Testing six moments of three qubits

X, Y, Z are Pauli matrices. Does any state have these means?
  (a) ⟨X₁⟩ = −0.1, ⟨Z₁⟩ = 0.3, ⟨Z₂⟩ = −0.4, ⟨X₁Z₂⟩ = 0.3, ⟨X₂X₃⟩ = 0.2, ⟨X₁X₂X₃⟩ = 1
  (b) ⟨X₁⟩ = 0.4, ⟨Z₁⟩ = 0.4, ⟨Z₂⟩ = −0.4, ⟨X₁Z₂⟩ = −0.2, ⟨X₂X₃⟩ = −0.4, ⟨X₁X₂X₃⟩ = −0.8
  (c) ⟨X₁⟩ = 0.5, ⟨Z₁⟩ = 0.4, ⟨Z₂⟩ = 0.7, ⟨X₁Z₂⟩ = 0.3, ⟨X₂X₃⟩ = 0.5, ⟨X₁X₂X₃⟩ = 0.5
  (d) ⟨X₁⟩ = 0, ⟨Z₁⟩ = 0.7, ⟨Z₂⟩ = 0.9, ⟨X₁Z₂⟩ = −0.4, ⟨X₂X₃⟩ = 0.3, ⟨X₁X₂X₃⟩ = 0.2

(a) For A = x₁ + x₂·X₁ + x₃·iY₁ + x₄·Z₂ + x₅·X₂X₃ with real x, every state has ⟨A†A⟩ = xᵀMx ≥ 0. Here Mᵢⱼ is the real part of ⟨Oᵢ†Oⱼ⟩, for the operators O in A:
  M₁₁ = 1; M₁₂ = ⟨X₁⟩; M₁₃ = 0; M₁₄ = ⟨Z₂⟩; M₁₅ = ⟨X₂X₃⟩
  M₂₂ = 1; M₂₃ = −⟨Z₁⟩; M₂₄ = ⟨X₁Z₂⟩; M₂₅ = ⟨X₁X₂X₃⟩
  M₃₃ = 1; M₃₄ = 0; M₃₅ = 0
  M₄₄ = 1; M₄₅ = 0
  M₅₅ = 1
With the given numbers, M = [[1, −0.1, 0, −0.4, 0.2], [−0.1, 1, −0.3, 0.3, 1], [0, −0.3, 1, 0, 0], [−0.4, 0.3, 0, 1, 0], [0.2, 1, 0, 0, 1]]. No principal 2 × 2 minor is negative. Completing squares,
  10xᵀMx = (1/10)(−3x₂ + 10x₃)² + (2/5)(x₁ + 5x₂ + 5x₅)² + (1/10)(−4x₁ + 3x₂ + 10x₄)² + (1/200)(40x₁ − 9x₂)² − (441/200)x₂².

The squared forms are independent, so a negative coefficient makes xᵀMx negative for some x, and no state has these means. For example, A = 2X₁ + iY₁ − 2X₂X₃ demands 9 − 4⟨Z₁⟩ − 8⟨X₁X₂X₃⟩ ≥ 0, but 9 − 4·0.3 − 8 = −0.2.

(b) With the given numbers, M = [[1, 0.4, 0, −0.4, −0.4], [0.4, 1, −0.4, −0.2, −0.8], [0, −0.4, 1, 0, 0], [−0.4, −0.2, 0, 1, 0], [−0.4, −0.8, 0, 0, 1]]. Completing squares,
  5xᵀMx = (1/5)(−2x₂ + 5x₃)² + (1/5)(−2x₁ − x₂ + 5x₄)² + (4/25)(2x₁ + 5x₂ − 5x₅)² + (1/25)(−2x₁ + 5x₅)² + (17/5)x₁².

No square has a negative coefficient, which proves nothing by itself. But the means are those of |↑↑↑⟩ − 2|↑↓↑⟩ − 3|↑↓↓⟩ + |↓↑↑⟩ + 2|↓↑↓⟩ − |↓↓↓⟩ (with Z = 1 on ↑), of squared norm 20.

(c) With the given numbers, M = [[1, 0.5, 0, 0.7, 0.5], [0.5, 1, −0.4, 0.3, 0.5], [0, −0.4, 1, 0, 0], [0.7, 0.3, 0, 1, 0], [0.5, 0.5, 0, 0, 1]]. Completing squares,
  10xᵀMx = (2/5)(−2x₂ + 5x₃)² + (5/2)(x₁ + x₂ + 2x₅)² + (1/10)(7x₁ + 3x₂ + 10x₄)² + (1/65)(13x₁ + 2x₂)² + (321/65)x₂².

The means pass, and are those of 2|↑↑↑⟩ − 3|↑↑↓⟩ − |↑↓↑⟩ + 2|↓↑↑⟩ − |↓↓↑⟩ + |↓↓↓⟩, of squared norm 20.

(d) With the given numbers, M = [[1, 0, 0, 0.9, 0.3], [0, 1, −0.7, −0.4, 0.2], [0, −0.7, 1, 0, 0], [0.9, −0.4, 0, 1, 0], [0.3, 0.2, 0, 0, 1]]. Completing squares,
  10xᵀMx = (1/10)(−7x₂ + 10x₃)² + (1/10)(10x₁ + 9x₄ + 3x₅)² + (1/190)(−40x₂ + 19x₄ − 27x₅)² + (1/19)(−7x₂ + 10x₅)² − (59/10)x₂².

No state has these means: A = 2 − X₁ − iY₁ − 2Z₂ demands 10 − 4⟨X₁⟩ − 8⟨Z₂⟩ − 2⟨Z₁⟩ + 4⟨X₁Z₂⟩ ≥ 0, but 10 − 8·0.9 − 2·0.7 + 4·(−0.4) = −0.2.